Conditions for an energy difference from 2-RDM bounds: 8 electrons in 7 orbitals of the molecule C=CC(O)O with its C2–C3 bond stretched to 2.00 Å

The molecule C₃H₆O₂ (SMILES C=CC(O)O, with its heavy atoms numbered from the left), with its C2–C3 bond stretched from 1.50 to 2.00 Å. Bond lengths in Å: C1–C2 1.32. We keep 8 electrons in 7 localized RHF/6-31G orbitals, and freeze the other 32. Filled in the mean field: 1 = σ(C1–C2), 2 = sp(O5), 3 = π(C1–C2), 4 = σ(C2–C3). Empty: 5 = σ*(C2–C3), 6 = π*(C1–C2), 7 = σ*(C1–C2).

H = Σ h_pq E_pq + ½ Σ (pq|rs)(E_pq E_rs − δ_qr E_ps), where E_pq = a_p†a_q + b_p†b_q, and a and b annihilate up and down electrons. Our bounds are for this finite model, defined by these rounded integrals, with h_pq = h_qp, (pq|rs) = (qp|rs) = (rs|pq) and all others zero. Repulsion integrals under 8 were replaced by their mean field. All energies are in millihartree.
h11 = −3675, h22 = −2816, h33 = −2765, h44 = −2967, h55 = −2565, h66 = −2568, h77 = −2332, h12 = 4, h14 = −73, h15 = −26, h17 = 157, h23 = 9, h24 = −4, h25 = 3, h26 = 11, h27 = 8, h34 = 13, h36 = 221, h45 = −298, h46 = −15, h47 = 51, h56 = −2, h57 = 39
(11|11) = 761, (11|22) = 164, (11|33) = 513, (11|44) = 365, (11|55) = 388, (11|66) = 521, (11|77) = 680, (22|22) = 891, (22|33) = 164, (22|44) = 258, (22|55) = 266, (22|66) = 167, (22|77) = 166, (33|33) = 450, (33|44) = 327, (33|55) = 336, (33|66) = 465, (33|77) = 495, (44|44) = 559, (44|55) = 535, (44|66) = 348, (44|77) = 367, (55|55) = 550, (55|66) = 360, (55|77) = 391, (66|66) = 503, (66|77) = 526, (77|77) = 662
(13|13) = 65, (14|14) = 16, (15|15) = 20, (16|16) = 26, (17|17) = 142, (34|34) = 13, (35|35) = 11, (36|36) = 141, (37|37) = 27, (45|45) = 160, (46|46) = 17, (47|47) = 16, (56|56) = 16, (57|57) = 22, (67|67) = 42
(11|14) = −8, (11|15) = −19, (11|24) = −10, (11|25) = −12, (11|45) = 118, (11|47) = −27, (22|17) = −16, (22|25) = 48, (22|26) = −11, (22|27) = −8, (22|34) = −8, (22|36) = −28, (22|45) = −43, (22|46) = 8, (22|47) = 8, (33|24) = −8, (33|25) = −9, (33|45) = 87, (33|47) = −14, (44|14) = 21, (44|15) = 28, (44|17) = −67, (44|24) = −8, (44|25) = −9, (44|36) = −89, (55|14) = 16, (55|15) = 23, (55|17) = −77, (55|25) = −10, (55|36) = −92, (66|24) = −9, (66|25) = −10, (66|45) = 101, (66|47) = −11, (77|15) = −16, (77|24) = −10, (77|25) = −12, (77|45) = 120, (77|47) = −19
(13|34) = 9, (13|46) = −15, (13|56) = −12, (13|67) = 47, (14|15) = 16, (14|17) = −14, (14|36) = −13, (14|45) = 11, (14|47) = −9, (14|57) = −13, (15|17) = −9, (15|36) = −10, (15|47) = −10, (15|57) = −16, (16|34) = −8, (16|37) = 26, (17|36) = 107, (17|45) = −39, (17|47) = −11, (17|57) = −11, (24|45) = −8, (34|35) = 11, (34|46) = −14, (34|56) = −13, (35|46) = −12, (35|56) = −12, (36|45) = −40, (36|47) = −12, (36|57) = −12, (46|56) = 16, (46|67) = −11, (47|57) = 16, (56|67) = −8

Let Δ be the energy of the lowest doublet with 7 electrons less that of the lowest singlet with 8, which is an ionization energy within these orbitals. The difference of two lower bounds only estimates Δ. A rigorous window takes each lower bound against the other state's upper bound, so its width is the sum of the two gaps. Which conditions narrow it? The variational 2-RDM (two-electron reduced density matrix) lower bound, or bootstrap, is a semidefinite program. Its unknowns are the one- and two-body moments (expectation values), and it minimizes ⟨H⟩ under conditions that the true state meets. The moments that it finds, the minimizer, need not be those of any state. They can be taken real, and averaged over spin rotations. For an open shell, averaging over rotations makes the program smaller but the bound weaker. We start with the sum rules ⟨N⟩ = 8, ⟨E_pq N⟩ = 8⟨E_pq⟩ and ⟨S²⟩ = 0 for the singlet, or ⟨N⟩ = 7, ⟨E_pq N⟩ = 7⟨E_pq⟩ and ⟨S²⟩ = ¾ for the doublet, and with ⟨O†O⟩ ≥ 0 for every O that removes two electrons (the P condition), adds two (Q) or moves one (G). At each step we try further conditions, going on to larger ones, up to a limit, if none gains much. We shortlist them by their results, and from that list keep for both states the cheapest that narrows the window at least nine tenths as much as the best. Where a cost differs between the states we give the larger.

For orbital 1, say, n1 = E11, m1 = 2 − n1, q1 = n1 − 1, S1 is its spin, and z1, s1 and d1 project on zero, single and double occupation. Numbers are computed in floating point unless they are called proved. Proved bounds are rounded outwards. Unproved energies and gains can be off by 1 in their last digit, as we round them so that they add up. Working uses the printed numbers, an expectation value given without working uses the unrounded moments, and a 0 may be a small number rounded.

The upper bounds come from trial states. Their main configurations are given as the number of electrons in each orbital, with their weights rounded down.
With 8 electrons, the lowest singlet eigenvector is at −14892.186, with 2222000 92.6%, 2202020 3.2%, 2220200 2.4%, 1212011 0.72%, 2211110 0.35%, 0222002 0.23%.
With 7 electrons, the lowest doublet eigenvector is at −14491.273, with 2212000 93.7%, 2211100 2.6%, 2210200 1.8%, 1202011 0.53%, 0212002 0.24%, 2201110 0.19%.
They put Δ at 400.913.

Step 1. P, Q and G leave gaps of 5.230 and 8.259. So the difference of the two lower bounds has an error of −3.029, and the window on Δ has width 13.489.

We look at the singlet. We show a few of the moments, rounded, in units of 10⁻⁴. We mostly pick ones that differ a lot from the trial state's, or that a test below depends on.
moment | meaning | trial state | minimizer
d7 | σ*(C1–C2) doubly occupied | 29 | 38
m3m4 | holes in π(C1–C2) times holes in σ(C2–C3) | 84 | 205
m4n6 | holes in σ(C2–C3) times electrons in π*(C1–C2) | 88 | 222
n5n6 | electrons in σ*(C2–C3) times electrons in π*(C1–C2) | 84 | 212
S6·S7 | spin correlation of π*(C1–C2) and σ*(C1–C2) | −36 | −49
E54² | a pair from σ(C2–C3) to σ*(C2–C3) | −3156 | −3291
E63² | a pair from π(C1–C2) to π*(C1–C2) | −3593 | −3768
Against the trial state, the minimizer changes the terms of H that move no electrons by +6.62. Among the others, it saves most on moving a pair from π(C1–C2) to π*(C1–C2) (−2.47), then a pair from σ(C2–C3) to σ*(C2–C3) (−2.16), then two electrons from σ(C1–C2) and π(C1–C2) to π*(C1–C2) and σ*(C1–C2) (−1.68).
With K = n5 + n6 + n7 electrons excited, ⟨K(K − 1)⟩/⟨K⟩ would be 1 for double excitations alone. It is 1.09 in the trial state and 1.36 in the minimizer, whose excitations come in larger bunches.

To find the numbered tests, we scan thousands of simple inequalities at the minimizer, and pick a few that it breaks, favouring short ones with a large estimated gain.

(1) The spin of σ*(C1–C2) can't pair fully with σ(C1–C2) and π*(C1–C2) at once. They have spin j ≤ 1, and its product with a spin ½ is at least −(j + 1)/2. So S7·(S1 + S6) ≥ −s7.
⟨s7 + S1·S7 + S6·S7⟩ = 79 + (−44) + (−49) = −14, which is impossible. The trial state gives 6.8.

We look at the doublet.
moment | meaning | trial state | minimizer
d5 | σ*(C2–C3) doubly occupied | 194 | 208
q3 | excess electrons in π(C1–C2) | −58 | 39
m4n5 | holes in σ(C2–C3) times electrons in σ*(C2–C3) | 1066 | 1204
S3·S5 | spin correlation of π(C1–C2) and σ*(C2–C3) | 48 | 133
E61E73 | electrons from σ(C1–C2) to π*(C1–C2) and from π(C1–C2) to σ*(C1–C2) | 229 | −95
Against the trial state, the minimizer changes the terms of H that move no electrons by +9.65. Among the others, it saves most on moving two electrons from σ(C1–C2) and π(C1–C2) to π*(C1–C2) and σ*(C1–C2) (−4.48), then two electrons from π(C1–C2) and σ(C2–C3) to σ*(C2–C3) and π*(C1–C2) (−2.69), then two electrons from σ(C1–C2) and σ(C2–C3) to π(C1–C2) and π*(C1–C2) (−1.58).

(2) The spin of π(C1–C2) can couple to σ*(C2–C3) only while that holds one electron, and S3·S5 is −¾ in a singlet and ¼ in a triplet. So S3·S5 ≤ ¼ s5.
⟨¼ s5 − S3·S5⟩ = ¼(321) − 133 ≈ −53, which is impossible. The trial state gives 26.9. Mixing in 53/79.9 ≈ 66% of the trial state would repair it, so alone it can close at most that much of the gap.

(3) X = m4 − n5, or 2 less the electrons in σ(C2–C3) and σ*(C2–C3), takes integer values, so X² ≥ X.
⟨X⟩ = ⟨m4 − n5⟩ = 897 − 738 = 159
⟨X²⟩ = ⟨m4 + n5 + 2 z4 + 2 d5 − 2 m4n5⟩ = 897 + 738 + 2(228) + 2(208) − 2(1204) = 99
⟨½X(X − 1)⟩ = ½(99) − ½(159) = −30, which is impossible. The trial state gives 17.4. So alone it can close at most 30/47.4 ≈ 63% of the gap.

Erdahl's T1 condition is ⟨O†O + OO†⟩ ≥ 0 for any sum O of products of three annihilators. The three-body terms cancel. T2 is like T1, but for products of a creator followed by two annihilators. Braces limit O to some orbitals. Three sets in braces give the orbitals for each of O's three factors. Doublet or quartet limits O to that spin. We can ask that a few orbitals have a positive reduced density matrix, with only the electron numbers and spins that the other orbitals can complete. Its higher moments are new unknowns, shared with any other condition on those orbitals.
A condition's cost is its number of Lagrange multipliers: one for an equation or inequality, and r(r + 1)/2 for each spin block with r rows, which makes 3724 for P, Q and G. Its gain is the rise in the bound when we add it and solve again.
To search for good orbitals for a type of condition, we estimate the gains of many choices for one state, solve with up to three of the most promising, and list the best for that state. Other candidates may just take the orbitals of a numbered test. In all we solve with 17 conditions, and list 10.
condition | cost | singlet's gain | doublet's gain | error | width
(3) alone | 1 | 0.000 | 0.145 | −2.884 | 13.344
(2) alone | 1 | 0.000 | 0.111 | −2.918 | 13.378
density matrix of {3,5} | 15 | 0.000 | 0.111 | −2.918 | 13.378
doublet T1 on {3,4}{3,4}{5,6} | 36 | 0.846 | 0.212 | −3.663 | 12.431
(1) for every choice of orbitals | 105 | 0.295 | 0.024 | −3.300 | 13.170
density matrix of {1,6,7} | 105 | 0.278 | 0.593 | −2.714 | 12.618
quartet T1 on {1,3,4,5,6,7} | 210 | 0.633 | 0.309 | −3.353 | 12.547
doublet T2 on {1,4,5,7}†{6}{1,4,7} | 300 | 0.019 | 0.713 | −2.335 | 12.757
quartet T2 on {1,5,6,7}†{1,6,7}{4,6,7} | 300 | 0.522 | 0.899 | −2.652 | 12.068
doublet T1 on {4,6}{1,3,5}{1,3,4,6} | 406 | 0.645 | 1.254 | −2.420 | 11.590
We keep doublet T1 on {4,6}{1,3,5}{1,3,4,6}, and the gaps become 4.585 and 7.005.

Step 2. The doublet has the larger gap.
moment | meaning | trial state | minimizer
z1 | σ(C1–C2) empty | 29 | 54
m1m4 | holes in σ(C1–C2) times holes in σ(C2–C3) | 23 | 153
m4n7 | holes in σ(C2–C3) times electrons in σ*(C1–C2) | 30 | 139
n6n7 | electrons in π*(C1–C2) times electrons in σ*(C1–C2) | 60 | 147
E61E73 | electrons from σ(C1–C2) to π*(C1–C2) and from π(C1–C2) to σ*(C1–C2) | 229 | −67

The negative eigenvalues of the whole T1 matrix, over spin orbitals, add up to −768 in those units, with most weight on products of the orbitals 147 (9%), 167 (8%), 345 (8%) and 133 (7%). Those of T2 add up to −4633, led by 5†45 (3%), 6†17 (3%), 1†17 (2%) and 4†45 (2%).

(4) W = S1·S7 − S1·S6 vanishes unless σ(C1–C2) has an unpaired electron. If only orbital 7 has one too, W ≥ −¾, and if only 6 has, W ≥ −¼. If both have, W is 0 in the quartet and ±½√3 in the doublets. So, rounding down, W ≥ −⅞ s1.
⟨⅞ s1 + S1·S7 − S1·S6⟩ = ⅞(58) + (−44) − 20 = −13.25, which is impossible. The trial state gives 9.7.

(5) An orbital that is empty or doubly occupied acts as a spin ½ (Anderson's pseudospin), which adding a pair flips. W = ¼[(n6 − 1)(n7 − 1) + (E67² + E76²)] is a product of the pseudospins of π*(C1–C2) and σ*(C1–C2). It is ¼ or −¾ if neither is singly occupied, and otherwise 0. So W ≤ ¼(1 − s6).
⟨¼(1 − s6) − W⟩ = ⟨¼ n7 + ½ d6 − ¼ n6n7 − ½ E76²⟩ = ¼(160) + ½(20) − ¼(147) − ½(44) = −8.75, which is impossible. The trial state gives 10.8. So alone it can close at most 8.75/19.55 ≈ 45% of the gap.

T2′ extends T2 by letting each of its two squares add its own single annihilators, on any of the same orbitals, to O.
We solve with 28 conditions, and list 11. From a long list like this one we also drop some at random, but never the best of all for that state.
condition | cost | singlet's gain | doublet's gain | error | width
(5) alone | 1 | 0.000 | 0.059 | −2.361 | 11.531
(5) for every choice of orbitals | 42 | 0.000 | 0.059 | −2.361 | 11.531
density matrix of {1,6,7} | 105 | 0.429 | 0.429 | −2.420 | 10.732
doublet T1 on {1,7}{1,3,6}{3,6,7} | 171 | 0.248 | 0.703 | −1.965 | 10.639
(4) for every choice of orbitals | 210 | 0.116 | 0.074 | −2.462 | 11.400
T2 on {4,5,6}†{3,4}{5,6} | 378 | 0.989 | 0.000 | −3.409 | 10.601
T2 on {1,4,7}†{1,7}{3,6} | 378 | 0.681 | 0.662 | −2.439 | 10.247
T1 on {1,3,4,6,7} | 875 | 1.171 | 1.359 | −2.232 | 9.060
density matrix of {1,3,6,7} | 943 | 0.823 | 1.760 | −1.483 | 9.007
T2′ on {1,3,4,5,6,7}†{7}{1,6,7} | 981 | 0.466 | 0.763 | −2.123 | 10.361
T1 on {1,3}{1,5,6,7}{3,4,6,7} | 1126 | 2.007 | 1.584 | −2.843 | 7.999
We keep T1 on {1,3}{1,5,6,7}{3,4,6,7}, and the gaps become 2.578 and 5.421. The window is narrower, but the two errors cancel less well than before.

Step 3. The doublet has the larger gap.
moment | meaning | trial state | minimizer
q3 | excess electrons in π(C1–C2) | −58 | −20
m1m4 | holes in σ(C1–C2) times holes in σ(C2–C3) | 23 | 131
m4n7 | holes in σ(C2–C3) times electrons in σ*(C1–C2) | 30 | 104
E61E73 | electrons from σ(C1–C2) to π*(C1–C2) and from π(C1–C2) to σ*(C1–C2) | 229 | 24
E63E54 | electrons from π(C1–C2) to π*(C1–C2) and from σ(C2–C3) to σ*(C2–C3) | 537 | 718

We solve with 17 conditions, and list 9.
condition | cost | singlet's gain | doublet's gain | error | width
doublet T1 on {1,7}{1,4,5}{4,5,7} | 171 | 0.526 | 0.265 | −3.104 | 7.208
T1 on {1,4,5,7} | 220 | 0.562 | 0.283 | −3.122 | 7.154
quartet T1 | 630 | 0.058 | 0.079 | −2.822 | 7.862
quartet T2 on {4,5,6,7}†{1,5,6,7}{4,5,6,7} | 820 | 0.361 | 0.535 | −2.669 | 7.103
T2 on {1,3,4,5,6}†{3,4}{5,6} | 1030 | 0.311 | 0.069 | −3.085 | 7.619
quartet T2 on {1,3,4,5,6,7}†{1,5,6,7}{4,5,6,7} | 1830 | 0.828 | 0.877 | −2.794 | 6.294
doublet T1 on {1,3,5,6}{1,4,5,6,7}{3,4,5,6,7} | 2346 | 1.284 | 1.974 | −2.153 | 4.741
T1 on {1,3,5,6}{4,5,6,7}{1,3,4,6,7} | 2421 | 1.328 | 1.915 | −2.256 | 4.756
T1 on {1,3,4,5,6,7} | 2695 | 1.430 | 2.136 | −2.137 | 4.433
We keep doublet T1 on {1,3,5,6}{1,4,5,6,7}{3,4,5,6,7}, and the gaps become 1.294 and 3.447.

Step 4. The doublet has the larger gap.
moment | meaning | trial state | minimizer
q3 | excess electrons in π(C1–C2) | −58 | −8
m1m4 | holes in σ(C1–C2) times holes in σ(C2–C3) | 23 | 116
m2n5 | holes in sp(O5) times electrons in σ*(C2–C3) | 7 | 24
m4n5 | holes in σ(C2–C3) times electrons in σ*(C2–C3) | 1066 | 1110
E61E73 | electrons from σ(C1–C2) to π*(C1–C2) and from π(C1–C2) to σ*(C1–C2) | 229 | 61

(6) X = m2 + m4 − n5, or 4 less the electrons in sp(O5), σ(C2–C3) and σ*(C2–C3), takes integer values, so X² ≥ X.
⟨X⟩ = ⟨m2 + m4 − n5⟩ = 35 + 777 − 704 = 108
⟨X²⟩ = ⟨m2 + m4 + n5 + 2 z2 + 2 z4 + 2 d5 + 2 m2m4 − 2 m2n5 − 2 m4n5⟩ = 35 + 777 + 704 + 2(0) + 2(219) + 2(199) + 2(3) − 2(24) − 2(1110) = 90
⟨½X(X − 1)⟩ = ½(90) − ½(108) = −9, which is impossible. The trial state gives 11.1.

We solve with 11 conditions, and list 9.
condition | cost | singlet's gain | doublet's gain | error | width
(6) for every choice of orbitals | 35 | 0.000 | 0.026 | −2.127 | 4.715
quartet T1 | 630 | 0.088 | 0.027 | −2.214 | 4.626
doublet T1 on {1,4,7}{3,4,5,7}{1,2,3,5,7} | 1711 | 0.047 | 0.102 | −2.098 | 4.592
quartet T2 on {1,3,4,5,6,7}†{1,5,6,7}{4,5,6,7} | 1830 | 0.246 | 0.272 | −2.127 | 4.223
density matrices of {1,4,5,7} and {1,4,6,7} | 1886 | 0.327 | 0.933 | −1.547 | 3.481
T1 on {3,4,5,7}{1,2,4,5,7}{1,3,4,5,7} | 2290 | 0.050 | 0.126 | −2.077 | 4.565
quartet T2 on {1,2,3,4,5,6,7}†{1,4,5,6,7}{3,4,5,6,7} | 5565 | 0.366 | 0.695 | −1.824 | 3.680
T2 on {1,4,5,6,7}†{4,5,7}{1,3,4,5,7} | 6600 | 0.083 | 0.314 | −1.922 | 4.344
all of T1 | 6958 | 0.174 | 0.682 | −1.645 | 3.885
We keep the density matrices of {1,4,5,7} and {1,4,6,7}, and the gaps become 0.967 and 2.514.

Step 5. The doublet has the larger gap.
moment | meaning | trial state | minimizer
q3 | excess electrons in π(C1–C2) | −58 | −15
q3n6 | excess electrons in π(C1–C2) times electrons in π*(C1–C2) | −77 | −97
S3·S5 | spin correlation of π(C1–C2) and σ*(C2–C3) | 48 | 72
E53E64 | electrons from π(C1–C2) to σ*(C2–C3) and from σ(C2–C3) to π*(C1–C2) | 23 | 147
E61E73 | electrons from σ(C1–C2) to π*(C1–C2) and from π(C1–C2) to σ*(C1–C2) | 229 | 161

(7) X = q3 + n6, the electrons in π(C1–C2) and π*(C1–C2) less 1, takes integer values, so X² ≥ X.
⟨X⟩ = ⟨q3 + n6⟩ = −15 + 124 = 109
⟨X²⟩ = ⟨1 + n6 − s3 + 2 d6 + 2 q3n6⟩ = 10000 + 124 − 9884 + 2(18) + 2(−97) = 82
⟨½X(X − 1)⟩ = ½(82) − ½(109) = −13.5, which is impossible. The trial state gives 14.6. So alone it can close at most 13.5/28.1 ≈ 48% of the gap.

We solve with 9 conditions, and list 6.
condition | cost | singlet's gain | doublet's gain | error | width
(7) alone | 1 | 0.000 | 0.037 | −1.510 | 3.444
doublet T1 on {2,4,6}{3,4,5}{1,4,5,6,7} | 2080 | 0.000 | 0.284 | −1.263 | 3.197
quartet T2 on {1,2,3,4,5,6,7}†{1,4,5,6,7}{3,4,5,6,7} | 5565 | 0.216 | 0.172 | −1.591 | 3.093
doublet T2 on {3,4,5,6,7}†{3,4,5}{3,4,5,6,7} | 5565 | 0.001 | 0.227 | −1.321 | 3.253
doublet T2 on {1,3,4,6,7}†{1,3,6,7}{3,4,6,7} | 6670 | 0.187 | 0.074 | −1.660 | 3.220
all of T1 | 6958 | 0.040 | 0.753 | −0.834 | 2.688
We keep all of T1, and the gaps become 0.927 and 1.761.

In one more step we find no promising test that differs much from the earlier ones. We solve with 6 conditions, but the one that we would keep narrows the window by only 10%. We stop without it.

For comparison, P, Q and G would leave 1.120 and 2.765 with all of T1 at a cost of 6958, or 0.156 and 0.233 with all of T2′ at a cost of 74781.

For the member of the multiplet with Sz = S, which S₊ annihilates, instead of the average over rotations, P, Q and G alone would cost 10675 and leave an energy gap of 3.732 for the doublet.

For the conditions that we kept, the Lagrange multipliers write H as a constant plus terms with nonnegative expectation values (a sum-of-squares certificate, too long to print). Rounding them and the trial states, checking in exact arithmetic and rounding the result outwards proves −14893.114 ≤ E(singlet) ≤ −14892.186 and −14493.034 ≤ E(doublet) ≤ −14491.272.
So 399.152 ≤ Δ ≤ 401.842.